Bounds on the pair-binding energy of an 11-site piece of the triangular lattice in the attractive Hubbard model

The sites, with one orbital each, lie on a triangular grid:

   1
 2   3   4
       5   6   7
             8   9  10
                  11

The 16 nearest-neighbour bonds are 1–2–…–11, 1–3, 3–5, 4–6, 6–8, 7–9 and 9–11. The Hamiltonian is H = −t Σ hᵢⱼ + U Σ nᵢ↑nᵢ↓, where hᵢⱼ = Σσ (c†ᵢσ cⱼσ + h.c.) hops along a bond. Here t = 1 and U = −4, so energies are in units of t.

E(N) is the lowest energy of this finite lattice model with N electrons and any spin. We bound Δ = E(10) + E(8) − 2E(9).

Bounds are rounded outwards (lower ones down, upper ones up). Differences and percentages come from the printed numbers.

The one-electron levels are −3.1605, −2.5616, −1.6923, −1, 0.6923, 1 (four times), 1.5616 and 2.1605, so nine free electrons leave an open shell, with one in the orbital at 0.6923. Site by site, the frontier orbital is (0.25, 0.25, −0.42, −0.10, −0.10, 0.60, −0.10, −0.10, −0.42, 0.25, 0.25) at 0.6923.

energy | N = 8 | N = 9 | N = 10 | second difference
free electrons | −16.8288 | −16.1365 | −15.4442 | 0.0000
least interaction energy | −16 | −16 | −20 | −4
best determinant found (upper bounds) | −22.839 | −23.968 | −26.271 | −1.174
Lanczos vector (upper bounds) | −24.907 | −25.766 | −28.080 | −1.455

The Lanczos vectors have spins 0, 1/2 and 0. To prove Δ < 0, a lower bound on E(9) must exceed the mean of its neighbours' upper bounds, −26.4935. For each N we minimize ⟨H⟩ over moments for which ⟨A†B⟩ is a positive semidefinite matrix and ⟨A†(Σnᵢ − N)⟩ = 0, averaging over the 32 permutations of the sites that preserve H, and verify the dual solution in interval arithmetic. For N = 9 every multiplet has a member with total Sᶻ = ½, so that is fixed too. Rung 0 draws A and B from 1, cᵢσ, nᵢ, nᵢ↑nᵢ↓, cᵢ↑cᵢ↓ and the spins Sᵢ, and each later rung adds a family, all together with adjoints, spin-rotated images and i ↔ j.

rung | added | most moments | seconds | E(8) ≥ | E(9) ≥ | E(10) ≥ | Δ ≥ | Δ ≤
0 | – | 179 | 0.3 | −32.829 | −32.137 | −35.445 | −16.742 | 11.287
1 | nᵢ↓cᵢ↑ on the 11 sites | 253 | 0.3 | −25.487 | −27.003 | −29.444 | −3.399 | 1.019
2 | c†ⱼ↓cᵢ↑cᵢ↓ on the 16 bonds | 581 | 0.8 | −25.385 | −26.584 | −29.112 | −2.965 | 0.181
3 | nᵢcⱼ↑ on the 16 bonds | 1057 | 2.0 | −25.047 | −26.095 | −28.341 | −1.856 | −0.797
4 | c†c and cc on all 55 pairs (the D, Q and G conditions) | 2213 | 20 | −25.019 | −26.002 | −28.273 | −1.760 | −0.983
5 | c†ₖ↓cᵢ↑cᵢ↓ on the 14 pairs i, k two bonds apart | 2579 | 30 | −24.992 | −25.969 | −28.241 | −1.701 | −1.049
6 | nᵢcₖ↑ on the 14 pairs i, k two bonds apart | 2962 | 34 | −24.982 | −25.953 | −28.233 | −1.683 | −1.081
7 | Sᶻᵢcⱼ↑ + S⁻ᵢcⱼ↓ on the 16 bonds | 3802 | 55 | −24.956 | −25.882 | −28.213 | −1.637 | −1.223

Rung 3 is the first to prove Δ < 0, so no chemical potential makes N = 9 the ground state. Moving one electron between two separate copies that hold 9 each lowers their total energy by 1.223 to 1.637. Rung 7 shows that the determinants' −1.174 is too high. The last brackets on the three energies are 0.049, 0.116 and 0.133 wide, which makes that on Δ 0.414 wide, or 28% of the trial states' |Δ|.

Rung 6 gives these bounds when it is told less about the sector. With only the mean number fixed, it admits an equal mixture of 8 and 10 electrons, so no list of operators could prove Δ < 0.

rung 6 with | E(8) ≥ | E(9) ≥ | E(10) ≥ | Δ ≥ | Δ ≤
no condition on Sᶻ | −24.982 | −26.651 | −28.233 | −1.683 | 0.315
only ⟨Σnᵢ⟩ = N | −24.983 | −26.651 | −28.236 | −1.687 | 0.315

These are some of the last rung's uncertified moments, with the symmetry-averaged trial states' in brackets.

moment | N = 8 | N = 9 | N = 10
⟨n₁⟩ | 0.775 (0.779) | 0.835 (0.833) | 1.002 (0.988)
⟨n₃⟩ | 0.669 (0.652) | 0.919 (0.909) | 0.887 (0.868)
⟨n₄⟩ | 0.731 (0.742) | 0.678 (0.672) | 0.796 (0.814)
⟨n₆⟩ | 0.639 (0.609) | 1.112 (1.164) | 1.032 (1.053)
Σ⟨nᵢ↑nᵢ↓⟩ | 2.619 (2.592) | 3.010 (2.938) | 3.837 (3.797)

Around other electron numbers, rung 5 gives:

N | E(N) ≥ | E(N) ≤ | Δ ≥ | trial Δ | Δ ≤
5 | −16.619 | −16.544 | – | – | –
6 | −20.031 | −19.917 | 1.199 | 1.392 | 1.620
7 | −22.016 | −21.898 | −1.227 | −1.028 | −0.792
8 | −24.992 | −24.907 | 1.829 | 2.150 | 2.320
9 | −25.969 | −25.766 | −1.701 | −1.455 | −1.049
10 | −28.241 | −28.080 | 1.132 | 1.614 | 1.936
11 | −29.059 | −28.780 | −1.961 | −1.651 | −1.093
12 | −31.280 | −31.131 | 1.214 | 1.735 | 2.033
13 | −31.989 | −31.747 | – | – | –